Two strictly correlated electrons in a double dot

In the continuous plane, the density ρ is a sum of normalized Gaussians ∝ exp(−a|r − R|²) with centres R on the z axis: weight 1 with a = 1 at z = 0 and weight 1 with a = 1 at z = 3. At distance d the two electrons repel with 1/d. V is the least mean repulsion of any plan, a joint distribution of their positions with density ρ.

Bounds on V are rounded outwards (lower ones down, upper ones up). Percentages come from the printed numbers.

Let s be the distance from the z axis. Each electron has ⟨z⟩ = 1.5, a variance of 2.75 in z, and ⟨s²⟩ = 0.500. The mean d² is at most 4(2.75 + 0.500), which would need a fixed centre of mass. As 1/d is falling and convex in d², V ≥ 0.2773, which misses by 7.2% of V (in percentages, the best upper bound below stands for V). Independent electrons would repel by 0.807 (uncertified).

Putting them on opposite sides of the axis keeps ρ and maximizes d² = (z − z′)² + (s + s′)², which leaves a transport problem in the half-plane of (z, s). On a mesh, a plan that pairs cells gives an upper bound. A bilinear Kantorovich potential with u(r) + u(r′) ≤ 1/d everywhere gives V ≥ ∫ρu. Both allow for the curvature of 1/d, at most 2/d³, inside the cells, and for the density beyond the mesh.
cells | V ≥ | V ≤ | gap/V | time
18×6 | 0.2823 | 0.3015 | 6.4% | 0.2 s
30×10 | 0.2949 | 0.2996 | 1.6% | 0.5 s
48×16 | 0.29764 | 0.29900 | 0.46% | 3 s
72×24 | 0.29825 | 0.29880 | 0.18% | 21 s
108×36 | 0.298475 | 0.298708 | 0.078% | 200 s

Moving the dots, with their shapes fixed (72×24 cells):
centres | V ≥ | V ≤
0, 0.75 | 0.5293 | 0.5315
0, 1.5 | 0.4482 | 0.4496
0, 4.5 | 0.2115 | 0.2118

The rest is uncertified, from the finest mesh. For an electron at a given z, the table has the density per unit length, the mean number to its left, its partner's mean position and distance, u on and off the axis, and half the Hartree potential on the axis, which an independent partner would give. Only the potentials' slopes are comparable.
z | per length | number to the left | partner's z | distance | u, s = 0 | u, s = 0.6 | ½v_H
−1 | 0.21 | 0.08 | 2.2 | 3.4 | 0.078 | 0.071 | 0.70
−0.5 | 0.44 | 0.24 | 2.7 | 3.4 | 0.121 | 0.113 | 0.93
0 | 0.56 | 0.50 | 3.1 | 3.3 | 0.165 | 0.154 | 1.06
0.5 | 0.44 | 0.76 | 3.4 | 3.3 | 0.208 | 0.195 | 1.00
1 | 0.22 | 0.92 | 3.7 | 3.3 | 0.250 | 0.234 | 0.85
1.5 | 0.12 | 1.00 | 1.4 | 3.4 | 0.290 | 0.266 | 0.77
2 | 0.22 | 1.08 | −0.7 | 3.3 | 0.250 | 0.234 | 0.85
2.5 | 0.44 | 1.24 | −0.4 | 3.3 | 0.207 | 0.195 | 1.00
3 | 0.56 | 1.50 | −0.1 | 3.3 | 0.164 | 0.154 | 1.06
3.5 | 0.44 | 1.76 | 0.3 | 3.4 | 0.121 | 0.113 | 0.93
4 | 0.21 | 1.92 | 0.8 | 3.4 | 0.078 | 0.071 | 0.70

The plan has a correlation coefficient of −0.71 along the axis and −0.86 across it. Its mean d² is 11.24, against the limit of 13.0, and d has mean 3.351 and spread 0.10. With 1.00 electrons below z = 1.5, both lie on one side of it with probability 0.0005; the least possible is 0, and independence gives 0.50.